Exactly solvable pieces for the SU(5) Heisenberg model on the pendant-spin octahedral lattice, J = (1, 1)

SU(5) spins, each with five colours, sit on the infinite octahedral lattice with one extra site hanging from every site. Its 3D cell has six sites (A1 to A3, B1 to B3), and A2(−1,0,0) is A2 shifted by (−1,0,0) cells. Each cell's 15 bonds form two symmetry classes:
class 1, J₁ = 1: A1–A2, A1–A2(−1,0,0), A1–A2(0,0,1), A1–A2(−1,0,1), A1–A3, A1–A3(−1,0,0), A1–A3(0,1,0), A1–A3(−1,1,0), A2–A3, A2–A3(0,1,0), A2–A3(0,0,−1), A2–A3(0,1,−1) (making a connected net)
class 2, J₂ = 1: A1–B1, A2–B2, A3–B3 (to the pendant sites, making dimers)
H = Σ J Pᵢⱼ counts each bond once, and Pᵢⱼ swaps two sites' colours. Bound the ground-state energy per site, e.

Decimal bounds are rounded outwards (lower ones down, upper ones up). Gaps and percentages come from the printed numbers.

Let pₖ be the mean of ⟨P⟩ over class k. The classes have 2 and 1/2 bonds per site, so e = 2p₁ + (1/2)p₂. An operator inequality on a small piece, averaged over its symmetry copies, constrains p₁ and p₂ in any state. Minimizing e under such constraints gives a lower bound. A piece's sites are numbered as listed. The sum C of all swaps within a set equals Σ (column − row) over the boxes of its Young diagram, which has at most five rows, and subsets' diagrams combine by the Littlewood–Richardson rule. Diagrams are given by row lengths, in the order of the C terms.

Single bonds allow −1 ≤ p₁, p₂ ≤ 1, so e ≥ −5/2, with the optimum p = (−1, −1).

Stars.
(a) On the nine-arm star {A1, A2, A3, B1, A2(−1,0,0), A2(0,0,1), A3(−1,0,0), A3(0,1,0), A2(−1,0,1), A3(−1,1,0)}, P₁₂+P₁₃+P₁₄+P₁₅+P₁₆+P₁₇+P₁₈+P₁₉+P₁,₁₀ = C(1…10) − C(2…10) has minimum −4, at [3,2³,1] [3,2³] (C = −10, −6), [3,3,2,1,1] [3,3,2,1] (C = −7, −3), [4,2,2,1,1] [4,2,2,1] (C = −5, −1) and others, and next −3. Its bonds 1–2, 1–3, 1–5, 1–6, 1–7, 1–8, 1–9, 1–10 (class 1) and 1–4 (class 2) give 8p₁ + p₂ ≥ −4, which the last optimum's −9 violates.
By p₂ ≥ −1 and (a), e = (1/4)p₂ + (1/4)(8p₁ + p₂) ≥ −1/4 − 1 = −5/4, now at p = (−3/8, −1).

Simplices gain nothing, as p = (−3/8, −1) still satisfies the one inequality kept for these pieces: 3p₁ ≥ −3, from equal weights on the triangle {A1, A2, A3}.

Complete multipartite pieces.
(b) On the octahedron {A1, A1(1,0,0), A2, A2(0,0,1), A3, A3(0,1,0)}, P₁₃+P₁₄+P₁₅+P₁₆+P₂₃+P₂₄+P₂₅+P₂₆+P₃₅+P₃₆+P₄₅+P₄₆ = C(1…6) − C(5,6) − C(3,4) − C(1,2) has minimum −8, at [2,1⁴] [2] [1,1] [1,1] (C = −9, 1, −1, −1), up to swapping like groups of sites, and next −6, for example at [2,1⁴] [1,1] [1,1] [1,1] (C = −9, −1, −1, −1). Its twelve bonds of class 1 give 12p₁ ≥ −8, which the last optimum's −9/2 satisfies.
They gain nothing, as p = (−3/8, −1) still satisfies the one inequality kept for these pieces.

Pieces with weighted inner bonds gain nothing, as p = (−3/8, −1) still satisfies all 10 inequalities kept for these pieces, which aren't listed here.

Trial states give upper bounds.
A group of n sites, antisymmetrized in n colours, has P = −1 inside. Between groups of n and m sites with s colours in common, ⟨P⟩ = s/(nm).
Colour {A1, B1} with 1,2, {A2, B2} with 1,3 and {A3, B3} with 4,5, and repeat in every cell. Then p₁ = (8 × 0 + 4 × 1/4)/12 = 1/12 and p₂ = −1, so e ≤ −1/3 < −0.3333.
Colour {A1, A2, A3, B1, B2} with 1,2,3,4,5 and {B3} with 1, and repeat in every cell. Then p₁ = (3 × (−1) + 9 × 1/5)/12 = −1/10 and p₂ = (2 × (−1) + 1/5)/3 = −3/5, so e ≤ −1/2 = −0.5.
Random colours have e = 1/2, and the second state gains 1 on that.

Each row keeps the pieces above it, except in the last column. Gaps run from the exact fractions above to the −1/2 of the second state, relative to that gain.
pieces added | inequalities kept for these pieces (the strongest for each left side) | e ≥ | gap | e ≥ from these and single bonds
single bonds | 4 | −2.5000 | 200% | −2.5000
stars | 5 | −1.2500 | 75% | −1.2500
simplices | 1 | −1.2500 | 75% | −2.5000
complete multipartite pieces | 1 | −1.2500 | 75% | −1.8334
pieces with weighted inner bonds | 10 | −1.2500 | 75% | −2.5000
The last column also rests on:
  for complete multipartite pieces, e = (1/2)p₂ + (1/6)(12p₁) ≥ −1/2 − 4/3 = −11/6
Of the inequalities kept in all rows together, 14 aren't printed above, as no bound in the table needs them.

So −1.2500 ≤ e ≤ −0.5000. The second state leaves slack 2/5 in p₂ ≥ −1 and 13/5 in (a). Multiplied by 1/4 and 1/4, that is 13% and 87% of the gap of 3/4. With e ≤ −1/2, single bonds and the lettered inequalities force −0.625 ≤ p₁ ≤ 0.000.

Varying J₂ alone also uses:
  8p₁ ≥ −4, from equal weights on the eight-arm star {A1, A2, A3, A2(−1,0,0), A2(0,0,1), A3(−1,0,0), A3(0,1,0), A2(−1,0,1), A3(−1,1,0)}
The bound is then a broken line:
J₂ | optimal p | e ≥
0 to 1/2 | (−1/2, 0) | −1
1/2 to 2 | (−3/8, −1) | −3/4 − (1/2)J₂